Two electrons in an elliptic quantum dot in a magnetic field

Two electrons in a trap with frequencies 1 and 1.8, and a magnetic field of cyclotron frequency 1.5, have the relative Hamiltonian H = p² + ¼[1.5625x² + 3.8025y²] − 0.75L + λ/r on ℝ², in oscillator units, with λ = 9 and L the angular momentum. E₁ ≤ E₂ ≤ … are its singlet levels that are even under inversion.

Bounds, including ρ, are rounded outwards (lower ones down, upper ones up), and the starting bound on E₁₁ is lowered by a further 0.001. Gaps come from the printed numbers.

At λ = 0 the modes have frequencies ½[√(2.8² + 1.5²) ∓ √(0.8² + 1.5²)], so the levels 0.738238(i + ½) + 2.438238(j + ½), with i + j even, begin with 1.5882 at (0, 0), 3.0647 at (2, 0), 4.5412 at (4, 0), 4.7647 at (1, 1), 6.0177 at (6, 0), 6.2412 at (3, 1), 6.4647 at (0, 2), 7.4941 at (8, 0), 7.7177 at (5, 1), 7.9412 at (2, 2) and 8.9706 at (10, 0). The tangent 9/r ≥ 13.5/2.63 − 4.5r²/2.63³ takes 0.98948 off each squared trap frequency, leaving modes 0.0725 and 2.1227. So E₁ ≥ 6.230 from 5.1331 + 0.5 × 0.0725 + 0.5 × 2.1227 and E₂ ≥ 6.375 from 5.1331 + 2.5 × 0.0725 + 0.5 × 2.1227.

Trial functions are rᵏ exp(ilθ) exp(−0.4r²), with θ the angle from the x axis and |l| ≤ k ≤ D, where the two lowest powers of l = 0 enter only as 1 + λr to keep ⟨H²⟩ finite. H sends rᵏ to (l² − k²)rᵏ⁻² + λrᵏ⁻¹ + (1.6k + 1.6 − 0.75l)rᵏ + (0.310625 − 0.56 cos²θ)rᵏ⁺², and between l = −2, 0 and 2, cos²θ has diagonal 1/2, 1/2, 1/2 and couplings 1/4 and 1/4.

Levels rise with λ, and if Eₙ₊₁ ≥ ρ, a state with mean η < ρ and variance σ² proves Eₙ ≥ η − σ²/(ρ − η). So start from E₁₁ ≥ 8.969, and raise λ while the Ritz value of E₁₀ (D = 28) stays under that.
λ | Ritz values just below η | η − σ²/(ρ − η) | from here on
1.5 | 7.10, 7.51, 7.97, 8.40 | 8.8764 − (2.3×10⁻⁹)/(8.969 − 8.8764) | E₁₀ ≥ 8.876
2.25 | 6.83, 7.50, 8.00, 8.20 | 8.7405 − (2.5×10⁻⁸)/(8.876 − 8.7405) | E₉ ≥ 8.74
3.25 | 7.08, 7.20, 8.01, 8.52 | 8.5979 − (7.5×10⁻⁹)/(8.74 − 8.5979) | E₈ ≥ 8.597
3.25 | 5.99, 7.08, 7.20, 8.01 | 8.5153 − (1.0×10⁻⁶)/(8.597 − 8.5153) | E₇ ≥ 8.515
4 | 5.66, 6.34, 7.44, 7.49 | 8.3856 − (3.8×10⁻⁹)/(8.515 − 8.3856) | E₆ ≥ 8.385
5.75 | 5.61, 6.58, 7.19, 8.09 | 8.29303 − (4.70×10⁻¹⁰)/(8.385 − 8.29303) | E₅ ≥ 8.293
6 | 5.72, 6.69, 7.31 | 8.18402 − (5.50×10⁻⁸)/(8.293 − 8.18402) | E₄ ≥ 8.184
7.75 | 6.44, 7.44 | 8.1509 − (6.9×10⁻⁹)/(8.184 − 8.1509) | E₃ ≥ 8.15

At λ = 9, take ρ = 8.15. On the lowest two Ritz vectors, each negative eigenvalue μ of H − ρ against (H − ρ)² gives one of Lehmann's lower bounds ρ + 1/μ, from E₂ down. E₁'s gap is relative to its Coulomb shift 5.34.
D | functions | E₂ | E₁ | σ² for E₁ | gap | time
4 | 12 | [6.70, 8.61] | ≤ 7.217 | 0.67 | – | 10 ms
6 | 24 | [6.96, 8.25] | ≤ 7.003 | 0.21 | – | 10 ms
8 | 40 | [6.98, 8.04] | [5.47, 6.95] | 0.057 | 28% | 20 ms
12 | 84 | [7.79, 7.94] | [6.9301, 6.9322] | 0.0021 | 0.039% | 40 ms
16 | 144 | [7.9256, 7.9307] | [6.931791, 6.931823] | 3.7×10⁻⁵ | 0.00060% | 80 ms
24 | 312 | [7.9304829, 7.9304841] | [6.931818195, 6.931818199] | 3.5×10⁻⁹ | 7.5×10⁻⁸% | 0.21 s
Neither 3.0647 nor 6.375 could have served as Temple's ρ for E₁. E₁'s trial state has weights 0.0002, 0.0073, 0.1365, 0.4584, 0.2939, 0.0851, 0.0160, 0.0023, 0.0003 in l = −4, −2, 0, 2, 4, 6, 8, 10, 12, and under 0.0001 in each other l.